The order of the low levels of BLiH⁷⁺ (line, R = 0.5 bohr)

Two electrons move in the continuum around fixed nuclei: Li, B and H lie on a line in that order, with spacing R, where R = 0.5. In atomic units Ĥ = h₁ + h₂ + 1/r₁₂, with h = −∇²/2 − 3/r_Li − 5/r_B − 1/r_H. Energies omit the nuclear repulsion, 5/0.5 + 15/0.5 + 3/1 = 43. The point group is C∞v, of whose rotations about the z axis only multiples of 45° are used to sort the states. Levels are numbered 1¹Σ⁺, 2¹Σ⁺, … in each sector. How much of their order can be proved?

Bounds are rounded outwards (lower ones down, upper ones up). Gaps come from the printed numbers.

The states of h below −2 are counted by the eigenvalues above 1 of its Birman–Schwinger kernel. Expanding that in 1950 Sturmians, with a bound on the rest, shows that eigenvalue number 31 is at most 0.932, so there are only 30: 10×σ + 6×π + 3×δ + φ. Gaussian orbitals |i⟩ approximate those, and 4×σ + 2×π more allow for correlation. Bounds on their residuals prove h ≥ Σ eᵢ|i⟩⟨i| − 2(1 − P), where P projects on all 38. These are the main ones used below, with their radius about the centre of charge, their mean inverse distance from each kind of centre (which shows where they sit) and their e:

orbital | √⟨r²⟩ | ⟨1/r_Li⟩ | ⟨1/r_B⟩ | ⟨1/r_H⟩ | e
1σ | 0.342 | 2.32 | 4.94 | 1.82 | −20.702
2σ | 0.597 | 3.24 | 2.23 | 1.49 | −11.568
1π | 0.761 | 1.47 | 1.71 | 1.24 | −8.128
3σ | 0.963 | 1.11 | 1.76 | 1.68 | −7.450
4σ | 1.2 | 1.28 | 1.10 | 1.30 | −5.096
5σ | 1.4 | 1.11 | 0.98 | 0.78 | −4.644
2π | 1.2 | 1.02 | 1.00 | 0.98 | −4.550
1δ | 1.4 | 0.86 | 0.90 | 0.80 | −4.178
3π | 1.7 | 0.76 | 0.84 | 0.70 | −3.912
6σ | 2.0 | 0.62 | 0.83 | 0.78 | −3.631

Without repulsion a configuration has its bare energy, the sum of its e. A state with an electron outside P is only known to lie above −20.702 − 2 = −22.702, a ceiling on every bound from these orbitals. Bazley's projection restores part of the repulsion: by Cauchy–Schwarz, 1/r₁₂ is at least the operator that is (Q r₁₂ Q)⁻¹ on a set Q of configurations and 0 elsewhere, so that replacement lowers every level. Here Q holds all 1444 products, and the true Ĥ in the same space gives upper bounds (28 s). Each gap is relative to the level's distance below the one-electron ion at −20.699.

level | leading configuration (uncertified) | its bare energy | lower | upper | gap
1¹Σ⁺ | (1σ)² 99% | −20.702 − 20.702 = −41.404 | −38.640 | −38.394 | 1.4%
1³Σ⁺ | 1σ 2σ over 99% | −20.702 − 11.568 = −32.270 | −30.704 | −30.671 | 0.33%
2¹Σ⁺ | 1σ 2σ 98% | −20.702 − 11.568 = −32.270 | −30.162 | −30.004 | 1.7%
1³Π | 1σ 1π 99% | −20.702 − 8.128 = −28.830 | −27.440 | −27.401 | 0.58%
1¹Π | 1σ 1π 98% | −20.702 − 8.128 = −28.830 | −27.250 | −27.144 | 1.6%
2³Σ⁺ | 1σ 3σ 99% | −20.702 − 7.450 = −28.152 | −26.967 | −26.943 | 0.38%
3¹Σ⁺ | 1σ 3σ 97% | −20.702 − 7.450 = −28.152 | −26.753 | −26.650 | 1.7%
3³Σ⁺ | 1σ 4σ 93% | −20.702 − 5.096 = −25.798 | −24.814 | −24.785 | 0.71%
4¹Σ⁺ | 1σ 4σ 95% | −20.702 − 5.096 = −25.798 | −24.786 | −24.740 | 1.1%
4³Σ⁺ | 1σ 5σ 93% | −20.702 − 4.644 = −25.346 | −24.506 | −24.477 | 0.77%
5¹Σ⁺ | 1σ 5σ 94% | −20.702 − 4.644 = −25.346 | −24.450 | −24.393 | 1.5%
2³Π | 1σ 2π 98% | −20.702 − 4.550 = −25.252 | −24.345 | −24.311 | 0.94%
2¹Π | 1σ 2π 97% | −20.702 − 4.550 = −25.252 | −24.335 | −24.296 | 1.1%
1³Δ | 1σ 1δ 97% | −20.702 − 4.178 = −24.880 | −24.083 | −24.019 | 1.9%
1¹Δ | 1σ 1δ 97% | −20.702 − 4.178 = −24.880 | −24.081 | −24.010 | 2.1%
3³Π | 1σ 3π 97% | −20.702 − 3.912 = −24.614 | −23.889 | −23.862 | 0.85%
3¹Π | 1σ 3π 94% | −20.702 − 3.912 = −24.614 | −23.841 | −23.787 | 1.7%
5³Σ⁺ | 1σ 6σ 97% | −20.702 − 3.631 = −24.333 | −23.692 | −23.668 | 0.81%

The same calculation puts every other level at −23.637 or above, so exactly 5·1 + 4·2 + 5·3 + 4·6 = 52 states lie lower, counting each level's spin and spatial degeneracy. The proved order is 1¹Σ⁺ < 1³Σ⁺ < 2¹Σ⁺ < 1³Π < 1¹Π < 2³Σ⁺ < 3¹Σ⁺ < {3³Σ⁺, 4¹Σ⁺} < 4³Σ⁺ < 5¹Σ⁺ < {2³Π, 2¹Π} < {1³Δ, 1¹Δ} < 3³Π < 3¹Π < 5³Σ⁺, with overlapping enclosures in braces.

Separate Temple–Lehmann bounds with correlated Gaussians narrow 1¹Σ⁺ to [−38.4052798, −38.4052427], 1³Σ⁺ to [−30.674584, −30.674326], 2¹Σ⁺ to [−30.0169, −30.0156] and 1³Π to [−27.40618, −27.40485].

Where one configuration makes up at least half of both a triplet and a singlet of the same symmetry, the best of these enclosures test Hund's rule. The means are those of the pure configuration in each spin:

configuration | levels | ⟨r₁₂⟩ | ⟨1/r₁₂⟩ | singlet − triplet | lower level
1σ 2σ | 1³Σ⁺, 2¹Σ⁺ | 0.716, 0.576 | 1.62, 2.36 | [0.657426, 0.658984] | triplet
1σ 1π | 1³Π, 1¹Π | 0.806, 0.731 | 1.47, 1.79 | [0.15485, 0.26218] | triplet
1σ 3σ | 2³Σ⁺, 3¹Σ⁺ | 0.944, 0.917 | 1.24, 1.58 | [0.190, 0.317] | triplet
1σ 4σ | 3³Σ⁺, 4¹Σ⁺ | 1.13, 1.12 | 1.06, 1.12 | [−0.001, 0.074] | undecided
1σ 5σ | 4³Σ⁺, 5¹Σ⁺ | 1.39, 1.38 | 0.877, 0.982 | [0.027, 0.113] | triplet
1σ 2π | 2³Π, 2¹Π | 1.21, 1.20 | 0.977, 1.00 | [−0.024, 0.049] | undecided
1σ 1δ | 1³Δ, 1¹Δ | 1.31, 1.31 | 0.889, 0.903 | [−0.062, 0.073] | undecided
1σ 3π | 3³Π, 3¹Π | 1.64, 1.63 | 0.771, 0.856 | [0.021, 0.102] | triplet